Squares of spin sums for a Heisenberg magnet on a graph of six sites and eight bonds

Site i has spin sᵢ and spin vector Sᵢ (ħ = 1). Enclose the lowest eigenvalue E₀ of
  (a) H = S₁·S₂ + 2S₁·S₃ + 2S₂·S₄ + 2S₃·S₄ + S₃·S₅ + S₃·S₆ + S₄·S₅ + S₄·S₆, with all spins 3/2
  (b) H = S₁·S₂ + S₁·S₃ + S₂·S₄ + S₃·S₄ + S₃·S₅ + S₃·S₆ + S₄·S₅ + S₄·S₆, with all spins 5/2
  (c) H = S₁·S₂ + S₁·S₃ + S₂·S₄ + S₃·S₄ + S₃·S₅ + S₃·S₆ + S₄·S₅ + S₄·S₆, with spin 2 on sites 1, 2, 5 and 6; 5/2 on sites 3 and 4

Bounds are rounded outwards (lower ones down, upper ones up). Percentages come from the rounded numbers as printed, and those for product states are rounded up.

(a) Each Sᵢ² is a number, so any diagonal may be added to the matrix of couplings. The diagonal (3, 3, 4, 4, 1, 1) makes it positive semidefinite:
  2H + 3S₁² + 3S₂² + 4S₃² + 4S₄² + S₅² + S₆² = (S₃ + S₄ + S₅)² + (S₃ + S₄ + S₆)² + 2(S₁ + S₃)² + (S₁ + S₂)² + 2(S₂ + S₄)².
So E₀ ≥ −[3·(15/4) + 3·(15/4) + 4·(15/4) + 4·(15/4) + 15/4 + 15/4]/2 = −30. Not every square can vanish:
  (S₃ + S₄ + S₅)² ≥ 3/4, as its spin is at least 1/2.
  (S₃ + S₄ + S₆)² ≥ 3/4, as its spin is at least 1/2.
This adds [3/4 + 3/4]/2, and E₀ ≥ −117/4 = −29.25.

For an upper bound, take coherent spins in a plane, with sites 1 to 6 at 0°, 210°, 150°, 30°, 270°, 270°. Each bond gives its coupling times sᵢsⱼ times a cosine. Leaving out any zeros, ⟨H⟩ = (9/4)·(−√3/2) + (9/2)·(−√3/2) + (9/2)·(−1) + (9/2)·(−1/2) + (9/4)·(−1/2) + (9/4)·(−1/2) + (9/4)·(−1/2) + (9/4)·(−1/2) = −45/4 − 27√3/8 ≤ −17.0956. For classical vectors of lengths sᵢ the same identity gives H ≥ −18, so no product state is more than 5.3% deeper.

To do better, take the state with
  S₁ + S₄ (spin 3) and S₂ + S₃ (spin 3) coupled to spin 0, with scalar product −12
  S₅ᶻ = S₆ᶻ = 3/2
In a group of sites at its largest spin p, Sᵢ acts as sᵢ/p times the group's spin, and an inner bond gives sᵢsⱼ. A bond between separate factors of the state gives ⟨Sᵢᶻ⟩⟨Sⱼᶻ⟩. This gives ⟨H⟩ = −3 + 2·(−3) + 2·(−3) + 2·(−3) = −21.

Hence −29.25 ≤ E₀ ≤ −21, a gap of 39% of the trial energy's depth below the spectrum's mean (at 0). Numerically (uncertified) E₀ ≈ −22.4889, so the lower bound has 82% of the slack.

(b) The diagonal (2, 2, 2, 2, 3/2, 3/2) makes the couplings positive semidefinite:
  2H + 2S₁² + 2S₂² + 2S₃² + 2S₄² + (3/2)S₅² + (3/2)S₆² = (1/2)(2S₁ + S₂ + S₃)² + (1/6)(3S₂ − S₃ + 2S₄)² + (1/6)(2S₃ + 2S₄ + 3S₅)² + (1/6)(2S₃ + 2S₄ + 3S₆)².
So E₀ ≥ −[2·(35/4) + 2·(35/4) + 2·(35/4) + 2·(35/4) + (3/2)·(35/4) + (3/2)·(35/4)]/2 = −385/8 = −48.125. Also
  (2S₁ + S₂ + S₃)² ≥ 5. With A = S₁ and B = S₂ + S₃ it equals 2(A + B)² + 2A² − B², which is least when A + B, A and B have the spins 3/2, 5/2 and 4.
  (2S₃ + 2S₄ + 3S₅)² ≥ 27/4. With A = S₃ + S₄ and B = S₅ it equals 6(A + B)² − 2A² + 3B², which is least when the spins are 1/2, 3 and 5/2.
  (2S₃ + 2S₄ + 3S₆)² ≥ 27/4. With A = S₃ + S₄ and B = S₆ it equals 6(A + B)² − 2A² + 3B², which is least when the spins are 1/2, 3 and 5/2.
This adds [(1/2)·5 + (1/6)·(27/4) + (1/6)·(27/4)]/2, and E₀ ≥ −183/4 = −45.75.

For an upper bound, take coherent spins in a plane, with sites 1 to 6 at 0°, 150°, 210°, 300°, 60°, 90°. Then ⟨H⟩ = (25/4)·(−√3/2) + (25/4)·(−√3/2) + (25/4)·(−√3/2) + (25/4)·(−√3/2) + (25/4)·(−1/2) + (25/4)·(−1/2) + (25/4)·(−√3/2) = −25/4 − 125√3/8 ≤ −33.3132. For classical vectors the same identity gives H ≥ −275/8, so no product state is more than 3.2% deeper.

Hence −45.75 ≤ E₀ ≤ −33.3132, a gap of 37% of the trial energy's depth below the spectrum's mean (at 0).

(c) The diagonal (2, 2, 2, 2, 3/2, 3/2) makes the couplings positive semidefinite:
  2H + 2S₁² + 2S₂² + 2S₃² + 2S₄² + (3/2)S₅² + (3/2)S₆² = (1/2)(2S₁ + S₂ + S₃)² + (1/6)(3S₂ − S₃ + 2S₄)² + (1/6)(2S₃ + 2S₄ + 3S₅)² + (1/6)(2S₃ + 2S₄ + 3S₆)².
So E₀ ≥ −[2·6 + 2·6 + 2·(35/4) + 2·(35/4) + (3/2)·6 + (3/2)·6]/2 = −77/2 = −38.5. Also
  (2S₁ + S₂ + S₃)² ≥ 15/4. With A = S₁ and B = S₂ + S₃ it equals 2(A + B)² + 2A² − B², which is least when the spins are 3/2, 2 and 7/2.
  (2S₃ + 2S₄ + 3S₅)² ≥ 6. With A = S₃ + S₄ and B = S₅ it equals 6(A + B)² − 2A² + 3B², which is least when the spins are 0, 2 and 2.
  (2S₃ + 2S₄ + 3S₆)² ≥ 6. With A = S₃ + S₄ and B = S₆ it equals 6(A + B)² − 2A² + 3B², which is least when the spins are 0, 2 and 2.
This adds [(1/2)·(15/4) + (1/6)·6 + (1/6)·6]/2, and E₀ ≥ −585/16 = −36.5625.

For an upper bound, take coherent spins in a plane, with sites 1 to 6 at 0°, 210°, 180°, 60°, 300°, 300°. Then ⟨H⟩ = 4·(−√3/2) + 5·(−1) + 5·(−√3/2) + (25/4)·(−1/2) + 5·(−1/2) + 5·(−1/2) + 5·(−1/2) + 5·(−1/2) = −145/8 − 9√3/2 ≤ −25.9192. For classical vectors the same identity gives H ≥ −53/2, so no product state is more than 2.3% deeper.

Hence −36.5625 ≤ E₀ ≤ −25.9192, a gap of 41% of the trial energy's depth below the spectrum's mean (at 0). Numerically E₀ ≈ −31.9995, so the upper bound has 57% of the slack.